Magnetization steps of spins 1 on an open chain of 12

All 12 sites have spin s = 1. H = Σ J Sᵢ·Sⱼ over 11 bonds:
J = 1 on 1–2, 2–3, 3–4, 4–5, 5–6, 6–7, 7–8, 8–9, 9–10, 10–11, 11–12
Bound the lowest energy E(S) of each total spin. With M the total Sᶻ, which M are provably the ground state's in H − hM?

Bounds on E(S) are rounded outwards (lower ones down, upper ones up), and the largest ε is rounded up. Gaps, steps and percentages come from the printed numbers.

The polarized state has E(12) = 11×1 = 11. A magnon Σ uᵢS⁻ᵢ lowers this by ε if εuᵢ = Σⱼ J sⱼ(uᵢ − uⱼ). Here Σⱼ J sⱼ is 1 on {1,12} and 2 on {2…11}, which leads to ε(ε − 1)(ε − 2)(ε − 3)(ε² − 4ε + 1)(ε² − 4ε + 2)(ε⁴ − 8ε³ + 20ε² − 16ε + 1) = 0. The largest ε is the top root of ε⁴ − 8ε³ + 20ε² − 16ε + 1, just under 3.9319. With each spin split into 2s spins 1/2, magnons are bosons whose hard cores and SᶻSᶻ repulsion (J > 0) only raise the energy, so E(12 − k) ≥ 11 − 3.9319k, and ε is the saturation field.

For S = 1, split H − (1/6)M into solvable pieces, whose minima add up to a lower bound. S(A) sums the spins on the sites A, and a ⊗ b → c gives the sizes of two spins and of their sum. M′ is a piece's own M:
  (1/6) S₁·S₂ − (1/6)M′ is least at 1 ⊗ 1 → 0: (1/6)×(−2) − (1/6)×0 = −1/3; likewise S₁₁·S₁₂
  (1/6) S₃·S₄ − (1/6)M′ is least at 1 ⊗ 1 → 0: (1/6)×(−2) − (1/6)×0 = −1/3; likewise S₉·S₁₀
  (1/6) S₅·S₆ − (1/6)M′ is least at 1 ⊗ 1 → 0: (1/6)×(−2) − (1/6)×0 = −1/3; likewise S₇·S₈
  (5/6) S₂·S(1,3) is least at 1 ⊗ 2 → 1: (5/6)×(−3) = −5/2; likewise S₁₁·S(10,12)
  (1/6) S₃·S(2,4) is least at 1 ⊗ 2 → 1: (1/6)×(−3) = −1/2; likewise S₁₀·S(9,11)
  (2/3) S₄·S(3,5) is least at 1 ⊗ 2 → 1: (2/3)×(−3) = −2; likewise S₉·S(8,10)
  (1/3) S₅·S(4,6) is least at 1 ⊗ 2 → 1: (1/3)×(−3) = −1; likewise S₈·S(7,9)
  (1/2) S₆·S(5,7) is least at 1 ⊗ 2 → 1: (1/2)×(−3) = −3/2; likewise S₇·S(6,8)
Bonds in several pieces get their full J: 5/6 + 1/6 = 1 on 1–2, 2–3; 2/3 + 2×1/6 = 1 on 3–4; 2/3 + 1/3 = 1 on 4–5; 1/2 + 1/3 + 1/6 = 1 on 5–6; 2×1/2 = 1 on 6–7 (and bonds equivalent by symmetry). The pieces' fields total 1/6 on every site. The sum is −2×1/3 − 2×1/3 − 2×1/3 − 2×5/2 − 2×1/2 − 2×2 − 2×1 − 2×3/2 = −17, so at M = S, E(S) ≥ −17 + (1/6)S.

A moment bound minimizes ⟨H⟩ requiring only ⟨O†O⟩ ≥ 0 for spin polynomials O of a given degree (at degree 3, scalars and vectors on connected sites), and that S² acts as S(S+1) in the moments used. From degree 2 it also uses two facts about a sector's lowest state: ⟨[H, Sᵢ·Sⱼ×Sₖ]⟩ = 0, and ⟨[O, [H, O]]⟩ ≥ 0 for O = Σ c Sᵢ·Sⱼ. At S = 1 the sizes are 36 (<0.1 s), 1167 (2 s) and 1768 (4 s) moments. Certified bounds on E(S), with the pieces retuned for each S:
S | multiplets | magnons ≥ | pieces ≥ | degree 1 ≥ | degree 2 ≥ | degree 3 ≥ | trial ≤
11 | 11 | 7.068 | 7.000 | −2.692 | 6.782 | 7.054 | 7.069
10 | 66 | 3.136 | 3.000 | −6.070 | 2.950 | 3.265 | 3.335
9 | 274 | −0.796 | −1.000 | −9.118 | −0.520 | −0.215 | −0.098
8 | 869 | −4.728 | −5.000 | −11.841 | −3.641 | −3.346 | −3.183
7 | 2211 | −8.660 | −9.000 | −14.240 | −6.420 | −6.128 | −5.932
6 | 4642 | −12.592 | −11.500 | −16.319 | −8.860 | −8.575 | −8.364
5 | 8162 | −16.524 | −13.800 | −18.077 | −10.966 | −10.695 | −10.489
4 | 12,078 | −20.456 | −15.667 | −19.512 | −12.733 | −12.499 | −12.299
3 | 14,938 | −24.388 | −16.500 | −20.618 | −14.146 | −13.963 | −13.771
2 | 15,026 | −28.319 | −16.667 | −21.385 | −15.170 | −15.050 | −14.885
1 | 11,298 | −32.251 | −16.834 | −21.820 | −15.699 | −15.623 | −15.576
0 | 4213 | −36.183 | −17.000 | −22.001 | −15.790 | −15.706 | −15.674

Relative to the spectrum's width, about 11 + 15.674 = 26.674, the worst gaps to the trial energies are 77% for magnons (at S = 0), 13% for pieces (at S = 4), 37% for degree 1 (at S = 11), 1.9% for degree 2 (at S = 6) and 0.79% for degree 3 (at S = 6).

M = S is lowest wherever its trial energy − hS is below the lower bound − hS′ of every other spin S′. That proves these steps below saturation:
  M = 0 between h = 0 and −15.623 + 15.674 = 0.051
  M = 1 between h = −15.576 + 15.706 = 0.13 and −15.05 + 15.576 = 0.526
  M = 2 between h = −14.885 + 15.623 = 0.738 and −13.963 + 14.885 = 0.922
  M = 8 between h = −3.183 + 6.128 = 2.945 and −0.215 + 3.183 = 2.968
  M = 9 between h = −0.098 + 3.346 = 3.248 and 3.265 + 0.098 = 3.363
  M = 10 between h = 3.335 + 0.215 = 3.55 and 7.068 − 3.335 = 3.733
  M = 11 between h = 7.069 − 3.265 = 3.804 and 11 − 7.069 = 3.931
The widest of these, at 1/12 of the full M, spans 10% of the saturation field. The table leaves M = 3, 4, 5, 6 and 7 undecided. The graph is bipartite, so Lieb–Mattis gives S = 0 at h = 0 without any numerics.